Enclosing the natural occupation numbers of fluorene

Fluorene, C₁₃H₁₀, has the SMILES c1ccc2c(c1)Cc1ccccc1-2, whose order numbers its heavy atoms. Its heavy atoms are held planar, with these (x, y, z) in Å and their images under x → −x and y → −y: C1 (0, −3.46, 0.08), C2 (0, −3.02, −1.24), C3 (0, −1.65, −1.54), C4 (0, −0.73, −0.48), C5 (0, −1.18, 0.85), C6 (0, −2.55, 1.14), C7 (0, 0, 1.80), H on C7 (0.88, 0, 2.46). The other hydrogens lie on the outer bisectors, with C–H = 1.09 Å. π means odd in x. Ĥ is the Coulomb Hamiltonian of 6 of its 14 valence π electrons (82 electrons in all are frozen) in 10 orbitals: π₅² π₆² π₇² of Hartree–Fock (RHF) in 6-31G, and the 7 virtual π combinations closest to the STO-3G space. Its rounded integrals define a finite-basis problem, not the continuum one. Energies are in mEh, with totals counted from E(RHF) = −497.954 Eh. The Fock levels are π₅ −333, π₆ −323, π₇ −284 (16% each on C1 and C10), π₈ 180 (15% each on C1 and C10), π₉ 225, π₁₀ 236 (14% each on C5 and C8), π₁₁ 291 (18% each on C1 and C10), π₁₂ 427 (12% each on C1 and C10), π₁₃ 499 (17% each on C13 and C4) and π₁₄ 691 (46% on C7). Percentages are uncertified weights of orbitals on atoms and, below, of vectors in excitations i → a of the RHF determinant (only the largest are listed).

ψ is the lowest of 2500 ¹A₁ states (in C₂v), and n₁ ≥ … ≥ n₁₀ are the eigenvalues of its spin-summed one-electron density matrix. Given sharp floors L under its energy and β under the next level, bound them from the energies E and occupations of trial states φ: configuration interaction truncated by excitation rank. Bounds are rounded outwards. Widths are taken from the printed bounds; other table entries, intermediate steps and diagnostics use unrounded values.

As an exception, sums of occupations come from their rounded bounds. The margin (±) from Weyl's inequality is rounded up.

The second ¹A₁ level (47% π₆ → π₈), rounded down, is β = 239. A verified Cholesky factorization of Ĥ − β plus a rank-one term proves that only ψ lies below it (this step needs the whole matrix, and is not timed below). A converged Temple bound gives L ≈ −47.937. By Eckart, the angle between φ and ψ has sin²θ ≤ (E − L)/(β − L). Half of any orbital's occupation is a probability, sin²α, and no measurement separates two states by more than their angle, so α moves by at most θ. By min–max this holds for each n_k.

CISD lies 2.1869 above L, so θ ≤ arcsin √(2.1869/286.937) ≈ 0.08742. Its n₄ = 0.0350 has α = 0.1327, so ψ's lies between 2 sin²(0.1327 − θ) and 2 sin²(0.1327 + θ), in [0.004, 0.096]. Its n₃ = 1.9619 has α = 1.4323, so ψ's lies between 2 sin²(1.4323 − θ) and 2 sin²(1.4323 + θ), in [1.899, 1.995]. Weyl's inequality with the trace distance gives only n₄ = 0.0350 ± 0.175, which does not even prove it positive. The last column divides by the uncertified true n₄ = 0.0398.
φ | dimension | ms to find φ | E − L | θ ≤ | true θ (uncertified) | n₃ of φ | of ψ | n₄ of φ | of ψ | width/n₄
RHF | 1 | <0.1 | 47.9 | 0.422 | 0.25 | 2 | [1.665, 2] | 0 | [0, 0.335] | 8.4
CISD | 132 | 1 | 2.19 | 0.0875 | 0.041 | 1.9619 | [1.899, 1.995] | 0.0350 | [0.004, 0.096] | 2.3
CISDT | 596 | 28 | 1.54 | 0.0733 | 0.033 | 1.9608 | [1.910, 1.991] | 0.0359 | [0.007, 0.086] | 2.0
CISDTQ | 1514 | 420 | 0.0309 | 0.0104 | 0.0038 | 1.9569 | [1.950, 1.963] | 0.0397 | [0.034, 0.046] | 0.30
CISDTQ5 | 2246 | 1900 | 0.00981 | 0.00585 | 0.0021 | 1.9568 | [1.9533, 1.9602] | 0.0397 | [0.0365, 0.0431] | 0.17

With CISDTQ5's θ ≤ 0.00585, the largest occupations are:
occupation | φ's natural orbital | in φ | α | in ψ
n₁ | 97% π₇ | 1.9631 | 1.4345 | [1.9598, 1.9662]
n₂ | 100% π₆ | 1.9569 | 1.4234 | [1.9533, 1.9602]
n₃ | 97% π₅ | 1.9568 | 1.4233 | [1.9533, 1.9602]
n₄ | 100% π₁₀ | 0.0397 | 0.1414 | [0.0365, 0.0431]
n₅ | 94% π₉ | 0.0374 | 0.1371 | [0.0342, 0.0406]
n₆ | 95% π₈ | 0.0270 | 0.1164 | [0.0243, 0.0298]
n₇ | 96% π₁₁ | 0.0146 | 0.0854 | [0.0126, 0.0167]
n₈ | 96% π₁₂ | 0.0025 | 0.0353 | [0.0017, 0.0034]
n₉ | 96% π₁₃ | 0.0021 | 0.0324 | [0.0014, 0.0030]

The weak occupations, from n₄ on and including those not shown, add up to [0.110, 0.137], while 6 less the others gives [0.113, 0.134]. Between 0.02 and 1.98, a common rule for choosing active orbitals, lie n₁ to n₆, and provably no others. Lowering L by 0.1 would widen n₄ to [0.029, 0.052], by 1 to [0.013, 0.080] and by 10 to [0, 0.206].